The spinless Salpeter equation for two quarks of mass 0.5 GeV in a three-quarter-power potential

In the continuum in three dimensions (ħ = c = 1, r in GeV⁻¹), H = 2√(p² + 0.25) + V(r), with V = −0.6/r^(3/4) + 0.3r^(3/4). Bound the lowest level E for ℓ = 0, 1 and 3. Gaps are relative to the kinetic energy, without the rest mass.

Bounds are rounded outwards (lower ones down, upper ones up). Gaps and other percentages come from the printed numbers.

Two local substitutes for the root give lower bounds. One is Herbst's inequality, which in the sector ℓ is |p| ≥ C/r with C = 2Γ(ℓ/2 + 1)²/Γ(ℓ/2 + ½)². It's applied after √(p² + 0.25) ≥ s|p| + 0.5√(1 − s²) for any s in [0, 1]. The other uses that the square root is operator monotone: for any φ(r), 0.25 + p² ≥ M = 0.25 + φ′ + (2ℓ + 2)φ/r − φ², so H ≥ V + 2√M if M ≥ 0. From above, the root lies below each tangent (0.25 + p² + μ²)/(2μ), which gives a Schrödinger operator, and Ritz's method can take it exactly in momentum space. All bounds are proved in interval arithmetic. Brackets show the gap to the best bound on the other side.

For ℓ = 0, where the kinetic energy is about 0.451 (uncertified):
- With C = 2/π and s = 0.69, V + 1.38C/r ≥ 0.5473, with its minimum at r ≈ 1.4, and the mass adds about 0.7238, so E ≥ 1.271 (87%).
- φ = 0.5/r gives M = 0.25/r² + 0.25 and E ≥ 1.113 (122%), tightest at r ≈ 1.0.
- φ = 0.24/r + 0.5r/√(4 + r²) gives M = 0.1824/r² + 0.25 + 1.26/√(4 + r²) − 0.25r²/(4 + r²) − 0.5r²/(4 + r²)^(3/2) and E ≥ 1.596 (15%), tightest at r ≈ 0.86 and 2.4.
- φ = 0.043/r + 0.5r/√(4 + r²) + 0.13r/(0.25 + r²) gives M = 0.041151/r² + 0.25 + 1.457/√(4 + r²) + 0.37882/(0.25 + r²) − 0.25r²/(4 + r²) − 0.13r²/((0.25 + r²)√(4 + r²)) − 0.5r²/(4 + r²)^(3/2) − 0.2769r²/(0.25 + r²)² and E ≥ 1.624 (8.9%), tightest at r ≈ 0.87 and 2.4.
- The best φ solves a Klein–Gordon problem: a validated node count shows 0.25 + p² ≥ max(1.649 − V, 0)²/4, so E ≥ 1.649 (3.3%).
- The nonrelativistic tangent μ = 0.5 adds 1 to the level of p²/0.5 + V, at most 0.7746, so E ≤ 1.775 (28%).
- The tangent μ = 0.71 adds about 1.0621 to the level of p²/0.71 + V, at most 0.6455, so E ≤ 1.708 (13%).
- The radial function e^(−0.59r) has ⟨V⟩ ≈ 0.2012 and ⟨p²⟩ = 0.3481, so Jensen's inequality would put its kinetic term below 1.5468. Its momentum density, ∝ p²/(p² + 0.3481)⁴, gives about 1.4668, so E ≤ 1.668 (4.2%).
- Polynomials of 4, 6 and 8 terms times e^(−1.2r) give E ≤ 1.66468, 1.66395 and 1.66393 (1.6 s).
So 1.649 ≤ E ≤ 1.66393, a gap of 3.3%. The last Ritz step gained 0.13% of that.

For ℓ = 1, where the kinetic energy is about 0.505 (uncertified):
- With C = π/2 and s = 0.72, V + 1.44C/r ≥ 1.1736, with its minimum at r ≈ 3.1, and the mass adds about 0.6940, so E ≥ 1.867 (51%).
- φ = 1.5/r gives M = 2.25/r² + 0.25 and E ≥ 1.834 (57%), tightest at r ≈ 3.0.
- φ = 0.34/r + 0.1685r e^(−0.1r) gives M = 0.9044/r² + 0.25 + 0.72792e^(−0.1r) − 0.01685r e^(−0.1r) − 0.02839225r²e^(−0.2r) and E ≥ 2.106 (3.6%), tightest at r ≈ 2.6 and 7.0.
- φ = 0.053/r + 0.124r e^(−0.1r) + 0.186r/√(1 + r²) gives M = 0.156191/r² + 0.25 + 0.606856e^(−0.1r) − 0.0124r e^(−0.1r) − 0.015376r²e^(−0.2r) + 0.910284/√(1 + r²) − 0.046128r²e^(−0.1r)/√(1 + r²) − 0.034596r²/(1 + r²) − 0.186r²/(1 + r²)^(3/2) and E ≥ 2.1171 (1.4%), tightest at r ≈ 2.2 and 5.0.
- The best φ gives E ≥ 2.1187 (1.1%).
- The nonrelativistic tangent μ = 0.5 adds 1 to the level of p²/0.5 + V, at most 1.24469, so E ≤ 2.2447 (25%).
- The tangent μ = 0.75 adds about 1.08333 to the level of p²/0.75 + V, at most 1.07050, so E ≤ 2.1539 (7.0%).
- The radial function r e^(−0.6r) has ⟨V⟩ ≈ 0.62147 and ⟨p²⟩ = 0.36, so Jensen's inequality would put its kinetic term below 1.56205. Its momentum density, ∝ p⁴/(p² + 0.36)⁶, gives about 1.51040, so E ≤ 2.1319 (2.6%).
- Polynomials of 4, 6 and 8 terms times r e^(−r) give E ≤ 2.124111, 2.124109 and 2.124109 (1.6 s).
So 2.1187 ≤ E ≤ 2.124109, a gap of 1.1%. The last Ritz step gained under 0.1% of that.

For ℓ = 3, where the kinetic energy is about 0.651 (uncertified):
- With C = 9π/8 and s = 0.78, V + 1.56C/r ≥ 1.9112, with its minimum at r ≈ 5.8, and the mass adds about 0.62578, so E ≥ 2.536 (27%).
- φ = 4/r gives M = 12/r² + 0.25 and E ≥ 2.517 (30%), tightest at r ≈ 5.7.
- φ = 0.13/r + 0.177r e^(−0.1r) gives M = 0.8931/r² + 0.25 + 1.54698e^(−0.1r) − 0.0177r e^(−0.1r) − 0.031329r²e^(−0.2r) and E ≥ 2.695 (2.4%), tightest at r ≈ 6.8.
- φ = 0.33/r + 0.085r e^(−0.1r) + 0.06305r e^(−0.05r) gives M = 2.2011/r² + 0.25 + 0.525837e^(−0.05r) − 0.0031525r e^(−0.05r) + 0.7089e^(−0.1r) − 0.0085r e^(−0.1r) − 0.0039753025r²e^(−0.1r) − 0.0107185r²e^(−0.15r) − 0.007225r²e^(−0.2r) and E ≥ 2.7060 (0.67%), tightest at r ≈ 4.5 and 8.4.
- The best φ gives E ≥ 2.7077 (0.41%).
- The nonrelativistic tangent μ = 0.5 adds 1 to the level of p²/0.5 + V, at most 1.88218, so E ≤ 2.8822 (27%).
- The tangent μ = 0.82 adds about 1.12488 to the level of p²/0.82 + V, at most 1.60892, so E ≤ 2.7338 (4.0%).
- The radial function r³ e^(−0.69r) has ⟨V⟩ ≈ 1.05304 and ⟨p²⟩ = 0.4761, so Jensen's inequality would put its kinetic term below 1.70424. Its momentum density, ∝ p⁸/(p² + 0.4761)¹⁰, gives about 1.66498, so E ≤ 2.7181 (1.6%).
- Polynomials of 4, 6 and 8 terms times r³ e^(−r) give E ≤ 2.710395, 2.710379 and 2.710379 (2.0 s).
So 2.7077 ≤ E ≤ 2.710379, a gap of 0.41%. The last Ritz step gained under 0.1% of that.

The step from ℓ = 0 to ℓ = 1 is therefore between 0.454 and 0.476 GeV.